Weighted Anderson clusters for a spin-½ Heisenberg strip with four sites, one square and four hexagons per cell

Each cell n ∈ ℤ has spins aₙ, bₙ, cₙ and dₙ of length ½ (ħ = 1), and

H = Σₙ [aₙ·bₙ + aₙ·cₙ + cₙ·bₙ₊₁ + bₙ·dₙ + dₙ·aₙ₊₁ + cₙ·cₙ₊₁].

Bound the ground-state energy per cell, e, by sharing each coupling among its copies in a finite cluster, equally and then optimally.

Gaps and percentage ranges come from the printed, rounded bounds, and the ranges are rounded outwards (lower ends down, upper ends up).

If the translates of K add up to H, then e is at least K's lowest level. All bounds are verified and rounded outwards. On the consecutive sites c₁, d₁, a₂, b₂, c₂, d₂ (written c₁…d₂), equal shares give

K = a₂·b₂ + a₂·c₂ + c₁·b₂ + b₂·d₂ + d₁·a₂ + c₁·c₂.

The sectors of K begin at −2.667 for total spin 0 (5 multiplets), −2.253 for 1 (9), −0.907 for 2 (5) and 1.5 for 3 (1). The lowest is a root of 16λ⁴ + 64λ³ + 56λ² − 8λ − 15. So e ≥ −2.667.

On b₁…d₂, equal shares give

K = a₂·b₂ + a₂·c₂ + c₁·b₂ + (1/2) (b₁·d₁ + b₂·d₂) + d₁·a₂ + c₁·c₂.

The sectors of K begin at −2.5764 for total spin ½ (14 multiplets), −2.099 for 3/2 (14), −0.811 for 5/2 (6) and 1.5 for 7/2 (1). So e ≥ −2.577.

The lowest multiplet has ⟨b₁·d₁⟩ = −0.60 and ⟨b₂·d₂⟩ = −0.28. To first order, moving part of a positive coupling to a copy with a higher mean raises the level. Optimizing and rounding gives

K = a₂·b₂ + a₂·c₂ + c₁·b₂ + 0.3 b₁·d₁ + 0.7 b₂·d₂ + d₁·a₂ + c₁·c₂.

The sectors of K begin at −2.552 for total spin ½, −2.141 for 3/2, −0.840 for 5/2 and 1.5 for 7/2. So e ≥ −2.552. This cluster's −2.550 in the table below uses the shares before rounding.

Matrix-product states of bond dimension χ give e ≤ −1.850 (χ = 2), −2.168 (χ = 4), −2.200 (χ = 8), −2.212 (χ = 16) and −2.213 (χ = 32 to 48). For 12 of the 29 clusters tried, picked by their results, the table has the lower bound with equal shares, that level's total spin, and the bound with optimized shares. A gap is the distance to −2.213 as a fraction of |e| ≈ 2.213.

cluster | spins | states | equal shares | total spin | gap | optimized | gap | time
c₁…d₂ | 6 | 64 | −2.667 | 0 | 21% | −2.667 | 21% | 0.01 s
b₁…d₂ | 7 | 128 | −2.577 | ½ | 16% | −2.550 | 15% | 0.02 s
a₁…d₂ | 8 | 256 | −2.615 | 0 | 18% | −2.499 | 13% | 0.05 s
c₁…c₃ | 9 | 512 | −2.450 | ½ | 11% | −2.354 | 6.4% | 0.06 s
a₁…b₃ | 10 | 1024 | −2.515 | 0 | 14% | −2.439 | 10% | 0.09 s
b₁…c₃ | 10 | 1024 | −2.385 | 1 | 7.8% | −2.319 | 4.8% | 0.1 s
c₁…d₃ | 10 | 1024 | −2.435 | 0 | 10% | −2.350 | 6.2% | 0.1 s
d₁…a₄ | 10 | 1024 | −2.570 | 0 | 16% | −2.451 | 11% | 0.08 s
b₁…d₃ | 11 | 2048 | −2.375 | ½ | 7.3% | −2.313 | 4.5% | 0.1 s
b₁…a₄ | 12 | 4096 | −2.402 | 1 | 8.5% | −2.292 | 3.6% | 0.3 s
c₁…c₄ | 13 | 8192 | −2.363 | ½ | 6.8% | −2.285 | 3.3% | 0.4 s
c₁…d₄ | 14 | 16384 | −2.362 | 0 | 6.7% | −2.283 | 3.2% | 2 s

So −2.283 ≤ e ≤ −2.213. The lower bound comes from the row c₁…d₄, whose shares are listed below. Optimized, c₁…c₃ already beats the −2.362 of 14 spins with equal shares. The cluster d₁…a₄, which cuts c₁·b₂, b₁·d₁, c₁·c₂ on the left and a₄·b₄, a₄·c₄, c₃·b₄, c₃·c₄ on the right, leaves an optimized gap of 0.238, which is 2.2 times the 0.106 of b₁…c₃, which cuts a₁·b₁, a₁·c₁, c₀·b₁, c₀·c₁ on the left and c₃·b₄, b₃·d₃, c₃·c₄ on the right.

On c₁…d₄, the rounded shares below, listed from left to right, prove e ≥ −2.283. At the optimum, some state of the lowest level gives all copies of a term one mean. The means are uncertified.

term | copies' means at equal shares | new shares | common mean at the optimum | trial state
aₙ·bₙ | −0.28, −0.36, −0.28 | 0.17, 0.66, 0.17 | −0.353 | −0.360
aₙ·cₙ | −0.27, −0.33, −0.45 | 0.35, 0.57, 0.08 | −0.345 | −0.337
cₙ·bₙ₊₁ | −0.45, −0.33, −0.27 | 0.08, 0.57, 0.35 | −0.345 | −0.337
bₙ·dₙ | −0.42, −0.44, −0.60 | 0.3, 0.59, 0.11 | −0.444 | −0.432
dₙ·aₙ₊₁ | −0.60, −0.44, −0.42 | 0.11, 0.59, 0.3 | −0.444 | −0.432
cₙ·cₙ₊₁ | −0.42, −0.30, −0.42 | 0.25, 0.5, 0.25 | −0.352 | −0.318

The classical energy is −1.5, so fluctuations deepen it by 47.5 to 52.2%. Linear spin-wave theory gives −2.1491, above [−2.283, −2.213].

With coupling J on cₙ·cₙ₊₁, the cluster b₁…d₂ has these rounded best shares. The upper bounds use χ ≤ 16.

J | equal-share bound | shares of bₙ·dₙ | e ≥ | e ≤
0.25 | −2.265 | 0.25, 0.75 | −2.206 | −2.004
0.5 | −2.351 | 0.25, 0.75 | −2.305 | −2.066
1.5 | −2.856 | 0.4, 0.6 | −2.840 | −2.379
2 | −3.167 | 0.4, 0.6 | −3.157 | −2.559